Beyond T2 with three-electron density matrices: singlet p-benzyne (C₆H₄) with C2–H1 at 1.6 Å, (6e, 6o)

The model geometry, chosen for the singlet, is planar D2h, with these bond lengths in Å: C1–C2, C1–C6, C3–C4, C4–C5 1.34; C2–C3, C5–C6 1.45; C2–H1, C3–H2, C5–H3, C6–H4 1.08. Angles: C6–C1–C2 124°, H1–C2–C1 126°. From there C2–H1 is set to 1.6 Å, the pieces moving rigidly. H is the Coulomb Hamiltonian of 6 electrons in the 6 natural orbitals of a ¹A′ CASSCF/6-31G solution, with 17 inner orbitals (15 a′, 2 a″) kept full. This finite model is defined by its integrals in double precision, and its lower bounds say nothing about the continuum.

Orbitals (Cs labels; main atomic weights):
1 (a′): σ(C2–C3); C3 2p 36%, C2 2p 32%, C2 2s 14%
2 (a″): π(C1–C2, C2–C3); C2 2p 48%, C3 2p 32%
3 (a′): σ(C2–H1); H1 1s 46%, C2 2p 39%
4 (a′): σ*(C2–H1); H1 1s 54%, C2 2p 29%
5 (a″): π*(C1–C2, C2–C3); C2 2p 44%, C3 2p 32%
6 (a′): σ*(C2–C3); C2 2p 35%, C3 2p 25%, C3 2s 18%

The determinant Φ with occupations |222000⟩ lies at −229.1005 hartree. E is H's lowest singlet eigenvalue, in millihartree (mEh) from there, and −E will be called the correlation energy. How much of the gap that the two-electron conditions leave do the four three-electron conditions close, and which of them matter?

Energy bounds are rounded outwards (lower ones down, upper ones up). The gaps and percentages that follow come from the printed numbers.

⟨H⟩ is linear in the one- and two-electron density matrices (the moments), so its minimum under conditions that every state obeys is a lower bound, here certified in interval arithmetic. The minimizing moments are called the optimum. With annihilators a, occupations n = a†a and their total N, ⟨B†B⟩ ≥ 0 for any linear combination B of monomials aa (D), a†a† (Q) or a†a (G). For aaa (T1) or a†aa (T2), the three-electron terms cancel in ⟨B†B + BB†⟩ ≥ 0. The moments are spin-invariant, and obey the sum rules ⟨X(N − 6)⟩ = ⟨XS_z⟩ = 0 for X = 1 or a†a.

Full CI (95 ¹A′ functions) gives a state Ψ with the leading weights |222000⟩ 0.929, |220200⟩ 0.035, |202020⟩ 0.015, |112011⟩ 0.0075, |211110⟩ 0.0050, |022002⟩ 0.0033. Ψ proves E ≤ −81.2702 and is numerically exact, so a lower bound's gap to that is its own slack. With two-electron moments alone:
conditions | E ≥ | gap | gap over −E | seconds
DQG | −86.14 | 4.8698 | 6.0% | 0.1
DQG+T1 | −82.436 | 1.1658 | 1.4% | 0.2
DQG+T1+T2 | −81.499 | 0.2288 | 0.28% | 0.7

T1 and T2 each ask only that a sum of two squares be positive. With three-electron moments as further unknowns, each square can be held positive alone: ⟨B†B⟩ ≥ 0 for B of type aaa (D3) and a†a†a† (Q3), which add up to T1, and a†aa (E3) and a†a†a (F3), which add up to T2. The sum rules, now also with X = a†a†aa, tie the 20 electron triples to the 15 pairs. The unknowns grow from 204 to 1,579, and the new conditions are matrices of these sizes, by spatial symmetry.
operators | a′ | a″
D3, Q3, spin 1/2 | 36 | 34
D3, Q3, spin 3/2 | 8 | 12
E3, F3, spin 1/2 | 112 | 104
E3, F3, spin 3/2 | 44 | 46

Each line below adds some of them to DQG+T1+T2. An eigenvalue is the least value of a condition's mean square over B with coefficients of norm 1, and the last column has those below −10⁻⁵ of the conditions left out, at the optimum found. That optimum is uncertified. Its three-electron moments do not enter ⟨H⟩ and need not be unique, so one violated inequality can sometimes be mended at no cost, even where the whole condition cannot.
added | E ≥ | gap over −E | share of the DQG+T1+T2 gap closed | seconds | eigenvalues
D3 and Q3 | −81.498 | 0.28% | 0.4% | 12 | E3 −0.0020, F3 −0.0022
E3 | −81.2894 | 0.024% | 92% | 16 | Q3 −0.00016, F3 −0.00023
F3 | −81.2936 | 0.029% | 90% | 14 | D3 −0.00012, E3 −0.00023
E3 and F3 | −81.2743 | 0.0050% | 98% | 20 | –
all four | −81.2741 | 0.0048% | 98% | 25 | –

With D3 and Q3, the optimum violates F3, for example on orbitals 1 [σ(C2–C3)], 2 [π(C1–C2, C2–C3)], 3 [σ(C2–H1)], 4 [σ*(C2–H1)], 5 [π*(C1–C2, C2–C3)] and 6 [σ*(C2–C3)]. Take B₁ = a†₅↑a†₆↑a₁↓, B₂ = a†₂↑a†₄↑a₃↓, B₃ = a†₁↑a†₅↑a₆↓ and B₄ = a†₂↑a†₃↑a₄↓.
rounded mean of | Ψ | optimum
B₁†B₁ = n₁↓(1−n₅↑)(1−n₆↑) = n₁↓ − n₁↓n₅↑ − n₁↓n₆↑ + n₁↓n₅↑n₆↑ | 0.96772 | 0.96730
B₂†B₂ = (1−n₂↑)n₃↓(1−n₄↑) | 0.01914 | 0.01949
B₃†B₃ = (1−n₁↑)(1−n₅↑)n₆↓ | 0.00370 | 0.00399
B₄†B₄ = (1−n₂↑)(1−n₃↑)n₄↓ | 0.00093 | 0.00074
B₁†B₂ = a†₁↓a₆↑a₅↑a†₂↑a†₄↑a₃↓ = a†₁↓a†₂↑a†₄↑a₆↑a₅↑a₃↓ | 0.00007 | −0.00007
B₁†B₃ = (1−n₅↑)a†₁↑a†₁↓a₆↓a₆↑ | −0.05756 | −0.05929
B₁†B₄ = a†₁↓a₆↑a₅↑a†₂↑a†₃↑a₄↓ = a†₁↓a†₂↑a†₃↑a₆↑a₅↑a₄↓ | 0.00026 | −0.00020
B₂†B₃ = a†₃↓a₄↑a₂↑a†₁↑a†₅↑a₆↓ = −a†₁↑a†₃↓a†₅↑a₆↓a₄↑a₂↑ | 0.00006 | 0.00010
B₂†B₄ = −(1−n₂↑)a†₃↑a†₃↓a₄↓a₄↑ | 0.00413 | 0.00368
B₃†B₄ = a†₆↓a₅↑a₁↑a†₂↑a†₃↑a₄↓ = −a†₂↑a†₃↑a†₆↓a₅↑a₄↓a₁↑ | 0.00000 | −0.00034
For B = B₁ − 4B₂ + 13B₃ + 19B₄, the last column gives ⟨B†B⟩ = 0.96730 + 16×0.01949 + 169×0.00399 + 361×0.00074 + 8×0.00007 − 26×0.05929 − 38×0.00020 − 104×0.00010 − 152×0.00368 − 494×0.00034 = −0.06571, against 0.11375 in Ψ. T2 lets this pass, because the optimum's ⟨BB†⟩ is about 314, which makes up for it. Imposing this 4×4 block alone gains next to nothing.

The optima can be compared with Ψ. In this selection, n with no arrow counts both spins, and S is an orbital's spin.
rounded mean of | Ψ | all four | DQG+T1+T2 | DQG
n₁ | 1.982 | 1.982 | 1.982 | 1.980
n₂ | 1.954 | 1.954 | 1.953 | 1.946
n₃ | 1.920 | 1.920 | 1.920 | 1.917
n₄ | 0.081 | 0.081 | 0.081 | 0.085
n₅ | 0.046 | 0.046 | 0.047 | 0.053
n₆ | 0.018 | 0.018 | 0.018 | 0.020
a†₄↑a†₄↓a₃↓a₃↑ | −0.187 | −0.187 | −0.187 | −0.193
a†₅↑a†₅↓a₂↓a₂↑ | −0.124 | −0.124 | −0.124 | −0.131
a†₆↑a†₆↓a₁↓a₁↑ | −0.059 | −0.059 | −0.060 | −0.066
S₂·S₅ | −0.006 | −0.006 | −0.006 | −0.006
S₁·S₆ | −0.006 | −0.006 | −0.005 | −0.006

So −81.2741 ≤ E ≤ −81.2702. The three-electron conditions divide the gap by about 0.2288/0.0039 = 59, for 36 times the run time.